Partition function of an Ising spin glass on the complete bipartite graph K(3,6)

Spins σ = ±1 on sites a to i have H = −ΣJσσ′ over 18 bonds.
J = 1: ag, ah, bd, be, bf, bi, cd, cg
J = −1: ae, ai, bg, bh, ce, cf, ci
J = 2: ad
J = −2: af, ch
Bound ln Z at kT = 2.

Bounds are rounded outwards (lower ones down, upper ones up), and the gaps between them come from the printed numbers.

As a trial state, keep only the tree ad, ae, af, ag, ai, bi, cf, ch. Correlations multiply along it, with t₁ = tanh(1/2) = 0.4621 and t₂ = tanh(1) = 0.7616, so the other bonds' J⟨σσ⟩ are: ah via fc, −t₁t₂²; bd via ia, −t₁²t₂; be via ia, t₁³; bf via ia, t₁²t₂; bg via ia, t₁³; bh via iafc, −t₁³t₂²; cd via fa, t₁t₂²; ce via fa, t₁²t₂; cg via fa, t₁²t₂; ci via fa, t₁²t₂. Gibbs–Bogoliubov adds (2t₁³ + 3t₁²t₂ − t₁³t₂²)/T to 9 ln 2 + 3 ln cosh(1) + 5 ln cosh(1/2), so ln Z ≥ 8.454. Retuning the tree's correlations gives 9.197, with ch moving most, to −0.11.

If a random tree contains each bond with probability ρ, then H is the mean of tree models with couplings J/ρ, and convexity bounds ln Z from above. With the three trees
ad, af, ai, be, bf, bg, cf, ch
ad, af, bh, bi, cd, ce, cg, ch
ad, ae, af, ag, ah, bd, ch, ci
equally likely, ln Z ≤ 9 ln 2 + 3 ln cosh(1) + 5 ln cosh(3/2) ≤ 11.817. Weighting all spanning trees by Π|J| makes ρ = |J| times the effective resistance: it runs from 45/121 on ah to 74/121 on ch. That gives 11.788.

Any n sites can hold Σρ ≤ n − 1, and within that limit the best ρ evens out |J|/ρ. The densest part is the whole graph, with Σ|J| = 21 for eight tree bonds. So ln Z ≤ 9 ln 2 + 8 ln cosh(21/16) ≤ 11.753, whatever the signs.

Splitting Z by the relative signs of some spins merges them into one, which feels the sum of their fields. Each line bounds one branch's ln Z with its own best ρ, after any constant ΣJσσ′/T among the merged spins.
b = c: field 2d − 3h; 8 ln 2 + ln cosh(3/2) + 2 ln cosh(5/4) + ln cosh(1) + 3 ln cosh(1/2) ≤ 8.467
b = −c: field 2e + 2f − 2g + h + 2i; 8 ln 2 + 5 ln cosh(13/10) + 2 ln cosh(1) ≤ 9.806
b = c = a: field 4d − e − 2f + g − 2h − i; 7 ln 2 + ln cosh(2) + 2 ln cosh(1) + 3 ln cosh(1/2) ≤ 7.4050
b = c = −a: field e + 2f − g − 4h + i; 7 ln 2 + ln cosh(2) + ln cosh(1) + 3 ln cosh(1/2) ≤ 6.9712
b = −c = a: field 2d + e − g + 2h + i; 7 ln 2 + 2 ln cosh(1) + 3 ln cosh(1/2) ≤ 6.0800
b = −c = −a: field −2d + 3e + 4f − 3g + 3i; 7 ln 2 + ln cosh(2) + 3 ln cosh(3/2) + ln cosh(1) ≤ 9.1772
The table sums Z over the branches, giving each its own retuned tree for the lower bound. The spins are picked greedily for the upper bound, in an untimed search. Gaps are relative to ln Z − 9 ln 2, which by enumeration is 3.221.
spins merged | ln Z ≥ | ln Z ≤ | gap | time
bc | 9.420 | 10.039 | 19% | 0.07 s
bca | 9.458 | 9.459 | 0.031% | 0.01 s

Of 45 rings of 4 bonds, 18 are frustrated. Enumeration gives the levels −15 (×4), −11 (×6), −9 (×22), −7 (×30), … and ln Z = 9.459. Bethe's choice ρ = 1 gives 9.341, which the bounds already show to be too low. At other temperatures, without branching, ln Z is bounded as follows.
T | tree ≥ | exact | reweighted ≤
8 | 6.37 | 6.45 | 6.67
4 | 6.79 | 7.07 | 7.85
1 | 16.41 | 16.43 | 21.74
1/2 | 31.38 | 31.39 | 42.70